Weighted Anderson clusters for a spin-½ Heisenberg strip with four sites, three hexagons and three octagons per cell

Each cell n ∈ ℤ has spins aₙ, bₙ, cₙ and dₙ of length ½ (ħ = 1), and

H = Σₙ [aₙ·bₙ + bₙ·cₙ + bₙ·dₙ − aₙ·aₙ₊₁ − cₙ·cₙ₊₁ − dₙ·dₙ₊₁].

Bound the ground-state energy per cell, e, by sharing each coupling among its copies in a finite cluster, equally and then optimally.

Gaps and percentage ranges come from the printed, rounded bounds, and the ranges are rounded outwards (lower ends down, upper ends up).

If the translates of K add up to H, then e is at least K's lowest level. All bounds are verified and rounded outwards. On the consecutive sites c₁, d₁, a₂, b₂, c₂, d₂, a₃ (written c₁…a₃), equal shares give

K = a₂·b₂ + b₂·c₂ + b₂·d₂ − a₂·a₃ − c₁·c₂ − d₁·d₂.

The sectors of K begin at −1.488 for total spin ½ (14 multiplets), −1.723 for 3/2 (14), −(1 + 2√2)/2 ≈ −1.9142 for 5/2 (6) and 0 for 7/2 (1). So e ≥ −1.915.

On b₁…a₃, equal shares give

K = a₂·b₂ + (1/2) (b₁·c₁ + b₂·c₂ + b₁·d₁ + b₂·d₂) − a₂·a₃ − c₁·c₂ − d₁·d₂.

The sectors of K begin at −1.658 for total spin 0 (14 multiplets), −1.820 for 1 (28), −1.9805 for 2 (20), −1.305 for 3 (7) and 0 for 4 (1). So e ≥ −1.981.

The lowest multiplet has ⟨b₁·c₁⟩ = −0.46 and ⟨b₂·c₂⟩ = −0.30; ⟨b₁·d₁⟩ = −0.46 and ⟨b₂·d₂⟩ = −0.30. To first order, moving part of a positive coupling to a copy with a higher mean raises the level. Optimizing and rounding gives

K = a₂·b₂ + 0.1 b₁·c₁ + 0.9 b₂·c₂ + 0.1 b₁·d₁ + 0.9 b₂·d₂ − a₂·a₃ − c₁·c₂ − d₁·d₂.

The sectors of K begin at −1.474 for total spin 0, −1.714 for 1, −1.911 for 2, −1.784 for 3 and 0 for 4. So e ≥ −1.911.

Matrix-product states of bond dimension χ give e ≤ −1.832 (χ = 2), −1.852 (χ = 4) and −1.854 (χ = 8 to 48). For 12 of the 25 clusters tried, picked by their results, the table has the lower bound with equal shares, that level's total spin, and the bound with optimized shares. A gap is the distance to −1.854 as a fraction of |e| ≈ 1.854.

cluster | spins | states | equal shares | total spin | gap | optimized | gap | time
c₁…a₃ | 7 | 128 | −1.915 | 5/2 | 3.3% | −1.915 | 3.3% | 0.01 s
a₁…d₂ | 8 | 256 | −1.880 | 2 | 1.4% | −1.880 | 1.4% | 0.01 s
a₁…a₃ | 9 | 512 | −1.882 | 5/2 | 1.5% | −1.879 | 1.3% | 0.08 s
b₁…b₃ | 9 | 512 | −2.029 | 3/2 | 9.4% | −1.910 | 3.0% | 0.05 s
c₁…c₃ | 9 | 512 | −1.989 | 5/2 | 7.3% | −1.907 | 2.9% | 0.06 s
d₁…d₃ | 9 | 512 | −1.882 | 5/2 | 1.5% | −1.879 | 1.3% | 0.06 s
c₁…d₃ | 10 | 1024 | −1.884 | 3 | 1.6% | −1.878 | 1.3% | 0.1 s
a₁…c₃ | 11 | 2048 | −1.922 | 5/2 | 3.7% | −1.877 | 1.2% | 0.2 s
b₁…d₃ | 11 | 2048 | −1.922 | 5/2 | 3.7% | −1.877 | 1.2% | 0.1 s
a₁…d₃ | 12 | 4096 | −1.869 | 3 | 0.81% | −1.865 | 0.59% | 0.4 s
a₁…a₄ | 13 | 8192 | −1.872 | 7/2 | 0.97% | −1.865 | 0.59% | 0.9 s
d₁…a₅ | 14 | 16384 | −1.874 | 4 | 1.1% | −1.865 | 0.59% | 7 s

So −1.865 ≤ e ≤ −1.854. The lower bound comes from the row d₁…a₅, whose shares are listed below. On b₁…d₃ optimizing gains 0.045. With the rest kept equal, reweighting aₙ·bₙ, bₙ·cₙ and bₙ·dₙ alone recovers 96% of the unrounded gain; cₙ·cₙ₊₁ and dₙ·dₙ₊₁ alone, 5% (separate gains need not add up).

On d₁…a₅, the rounded shares below, listed from left to right, prove e ≥ −1.865. At the optimum, some state of the lowest level gives all copies of a term one mean. The means are uncertified.

term | copies' means at equal shares | new shares | common mean at the optimum | trial state
aₙ·bₙ | −0.43, −0.40, −0.38 | 0.24, 0.52, 0.24 | −0.399 | −0.399
bₙ·cₙ | −0.41, −0.38, −0.41 | 0.24, 0.52, 0.24 | −0.399 | −0.399
bₙ·dₙ | −0.38, −0.40, −0.43 | 0.24, 0.52, 0.24 | −0.399 | −0.399
aₙ·aₙ₊₁ | 0.21, 0.22, 0.24 | −0.49, −0.5, −0.01 | 0.223 | 0.219
cₙ·cₙ₊₁ | 0.22, 0.22 | −0.5, −0.5 | 0.223 | 0.219
dₙ·dₙ₊₁ | 0.24, 0.22, 0.21 | −0.01, −0.5, −0.49 | 0.223 | 0.219

The classical energy is −1.5, so fluctuations deepen it by 23.6 to 24.4%. Linear spin-wave theory gives −1.8084, above [−1.865, −1.854].

With coupling J on aₙ·aₙ₊₁, cₙ·cₙ₊₁ and dₙ·dₙ₊₁, the cluster b₁…a₃ has these rounded best shares. The upper bounds use χ ≤ 16.

J | equal-share bound | shares of bₙ·cₙ | bₙ·dₙ | e ≥ | e ≤
−0.25 | −1.517 | 0, 1 | 0, 1 | −1.410 | −1.387
−0.5 | −1.661 | 0, 1 | 0, 1 | −1.574 | −1.536
−1.5 | −2.322 | 1/12, 11/12 | 1/12, 11/12 | −2.261 | −2.189
−2 | −2.674 | 0, 1 | 0, 1 | −2.621 | −2.534